Moments of a positive wave function for a quartic-plus-sextic potential in three dimensions

(a) A particle in three dimensions has H = −∇² + V with V = 4r⁶ + 8r⁴ (ħ²/2m = 1). E₀ is its lowest energy with angular momentum ℓ = 1. Enclose E₀ by the method of Handy and Bessis, with no trial state.
(b) As in (a), with ℓ = 2.
(c) As in (a), with ℓ = 3.

Bounds are rounded outwards (lower ones down, upper ones up). Gaps and percentages come from the rounded numbers as printed.

(a) Writing ψ = rYf(r), with Y a spherical harmonic, makes f a radial function in 5 dimensions, with ∇²f = f″ + 4f′/r and weight r⁴.

The lowest eigenfunction f is positive, so μₙ = (r²ⁿ e^(−r⁴/2 − r²), f) are moments of a positive measure; set μ₀ = 1. Moving H onto the test function gives Eμₙ = (H(r²ⁿ e^(−r⁴/2 − r²)), f), which fixes each next moment.

Eμ₀ = 10μ₀ + 10μ₁ gives μ₁ = (E − 10)/10. Now μ₁ ≥ 0, that is E ≥ 10.

Eμ₁ = −10μ₀ + 18μ₁ + 18μ₂ gives μ₂ = (E² − 28E + 280)/180. By Cauchy–Schwarz, μ₀μ₂ − μ₁² ≥ 0, that is −E² + 10E + 125 ≥ 0. Its real zeros are near −7.25 and 17.247. It is negative for E ≥ 17.3, so E₀ < 17.3.

Eμ₂ = −28μ₁ + 26μ₂ + 26μ₃ gives μ₃ = (E³ − 54E² + 1512E − 12320)/4680. By Cauchy–Schwarz, μ₁μ₃ − μ₂² ≥ 0, that is −E⁴ + 38E³ + 249E² − 10780E + 22400 ≥ 0. Its real zeros are near −17.2, 2.23, 15.6138 and 37.4. It is negative on [10, 15.61], so E₀ > 15.61.

So 15.61 ≤ E₀ ≤ 17.30, a gap of 10% of the height above the bottom of the well. Numerically (uncertified) E₀ ≈ 16.151. On the same scale the lower bounds 10.00 and 15.61 miss it by 38% and 3.3%, and the upper by 7.1%.

(b) Writing ψ = r²Yf(r), with Y a spherical harmonic, makes f a radial function in 7 dimensions, with ∇²f = f″ + 6f′/r and weight r⁶.

Eμ₀ = 14μ₀ + 14μ₁ gives μ₁ = (E − 14)/14. Now μ₁ ≥ 0, that is E ≥ 14.

Eμ₁ = −14μ₀ + 22μ₁ + 22μ₂ gives μ₂ = (E² − 36E + 504)/308. By Cauchy–Schwarz, μ₀μ₂ − μ₁² ≥ 0, that is −E² + 14E + 343 ≥ 0. Its real zeros are near −12.8 and 26.799. It is negative for E ≥ 26.8, so E₀ < 26.8.

Eμ₂ = −36μ₁ + 30μ₂ + 30μ₃ gives μ₃ = (E³ − 66E² + 2376E − 26208)/9240. By Cauchy–Schwarz, μ₁μ₃ − μ₂² ≥ 0, that is −E⁴ + 50E³ + 435E² − 27468E + 56448 ≥ 0. Its real zeros are near −23.4, 2.15, 23.704 and 47.5. It is negative on [14, 23.7], so E₀ > 23.7.

So 23.7 ≤ E₀ ≤ 26.8, a gap of 12% of the height above the bottom of the well. Numerically (uncertified) E₀ ≈ 24.96. On the same scale the lower bounds 14.0 and 23.7 miss it by 44% and 5.0%, and the upper by 7.4%.

(c) Writing ψ = r³Yf(r), with Y a spherical harmonic, makes f a radial function in 9 dimensions, with ∇²f = f″ + 8f′/r and weight r⁸.

Eμ₀ = 18μ₀ + 18μ₁ gives μ₁ = (E − 18)/18. Now μ₁ ≥ 0, that is E ≥ 18.

Eμ₁ = −18μ₀ + 26μ₁ + 26μ₂ gives μ₂ = (E² − 44E + 792)/468. By Cauchy–Schwarz, μ₀μ₂ − μ₁² ≥ 0, that is −E² + 18E + 729 ≥ 0. Its real zeros are near −19.5 and 37.460. It is negative for E ≥ 37.5, so E₀ < 37.5.

Eμ₂ = −44μ₁ + 34μ₂ + 34μ₃ gives μ₃ = (E³ − 78E² + 3432E − 47520)/15912. By Cauchy–Schwarz, μ₁μ₃ − μ₂² ≥ 0, that is −E⁴ + 62E³ + 757E² − 59004E + 114048 ≥ 0. Its real zeros are near −30.5, 1.99, 32.324 and 58.1. It is negative on [18, 32.3], so E₀ > 32.3.

So 32.3 ≤ E₀ ≤ 37.5, a gap of 15% of the height above the bottom of the well. Numerically (uncertified) E₀ ≈ 34.75. On the same scale the lower bounds 18.0 and 32.3 miss it by 48% and 7.1%, and the upper by 7.9%.